One qubit and one mode with transverse coupling

With Pauli matrices X, Y, Z and an untruncated oscillator a, in units of a's quantum,
H = 1.5Z + a†a + 0.8X(a + a†).
Bound the ground energy E from below, by sums of squares and by constraints on the ground state's moments.

Bounds are rounded outwards (lower ones down, upper ones up). Gaps and percentages come from the printed numbers, unless stated otherwise.

H is real and commutes with Z(−1)^(a†a). A Ritz state with up to 8 quanta gives E ≤ −1.68359594, which is S ≈ 0.184 below the uncoupled level at −1.500. Dropping the square A†A with A = 0.8X + a leaves −0.64 + 1.5Z, so E ≥ −2.1400, a gap of 2.5 S.

Any other squares A†A may be dropped too, if what remains acts on the qubit alone. Letting A combine a, a† and qubit operators of the same symmetry gives −1.7008, closing 96% of that gap. Further terms in A, the best pair first:
Za and Za†: −1.6856, 99.6% closed.

Pruned and rounded, such a certificate is H = R + Σ Qᵢⱼvᵢ†vⱼ, with Q positive semidefinite and given by its lower triangle:
v = (X, iY, a, a†),
Q = [0.92; −0.75, 0.66; 0.52, −0.27, 0.86; 0.28, −0.27, 0, 0.14].
Expanding reproduces H's terms with oscillators, here up to adjoints:
Xa: 0.52 + 0.28 = 0.8
a†a: 0.86 + 0.14 = 1
iYa: 0.27 − 0.27 = 0
What remains is R = −1.72, so E ≥ −1.72. This short version closes 92% of the first gap.

Allowing every A that is linear in the oscillator is the same as minimizing ⟨H⟩ over moments of degree 2 with all ⟨A†A⟩ ≥ 0, and gives −1.6856. An eigenstate also has ⟨[H, O]⟩ = 0, which that optimum violates. For example, with shares from unrounded bounds:
[H, Xa] = −0.8 − Xa + 3iYa has the mean 0.012. Imposed alone, it closes 2.9% of what is left.
[H, iYa] = −0.8Z + 3Xa − iYa − 1.6(Za² + Za†a) has the mean 0.012. Imposed alone, it closes under 1% of what is left.
A ground state has ⟨O†[H, O]⟩ ≥ 0 as well, since O cannot lower its energy. One case limits the fourth moment:
O = a²: ⟨1.6Xa†²a + 2a†²a²⟩ ≤ 0.

In the table O runs over the products whose commutator fits the degree, and ⟨Oᵢ†[H, Oⱼ]⟩ is a positive matrix.
constraints | moments | lower bound | gap/S | time
degree 2: squares | 7 | −1.6856 | 0.011 | 8 ms
and [H, O] | 7 | −1.68443 | 0.0045 | 10 ms
and O†[H, O] | 7 | −1.68443 | 0.0045 | 20 ms
degree 4: squares alone | 17 | −1.6856 | 0.011 | 20 ms
and O†[H, O] for O = a² | 17 | −1.683616 | 1.1e-4 | 10 ms
and [H, O] | 17 | −1.683607 | 6.0e-5 | 20 ms
and O†[H, O] | 17 | −1.68359608 | 7.6e-7 | 20 ms
Squares of degree 4 alone gain nothing, as their quartic terms cannot cancel. The solver's residuals are bounded with the ground state's ‖aᵏψ‖ ≤ 0.8ᵏ, which follows from taking those powers for O. Maximizing ⟨H⟩ under the last row's constraints gives E ≤ −1.6835959 with no trial state.

With ⟨H⟩ held below the Ritz bound, the sixth row encloses these moments of the equal mixture of ground states:
moment | first row's optimum (uncertified) | proved
⟨Z⟩ | −0.896 | [−0.8996, −0.8995]
⟨Xa⟩ | −0.274 | [−0.2657, −0.2656]
⟨a²⟩ | 0.220 | [0.2125, 0.2126]
⟨a†a⟩ | 0.098 | [0.0907, 0.0909]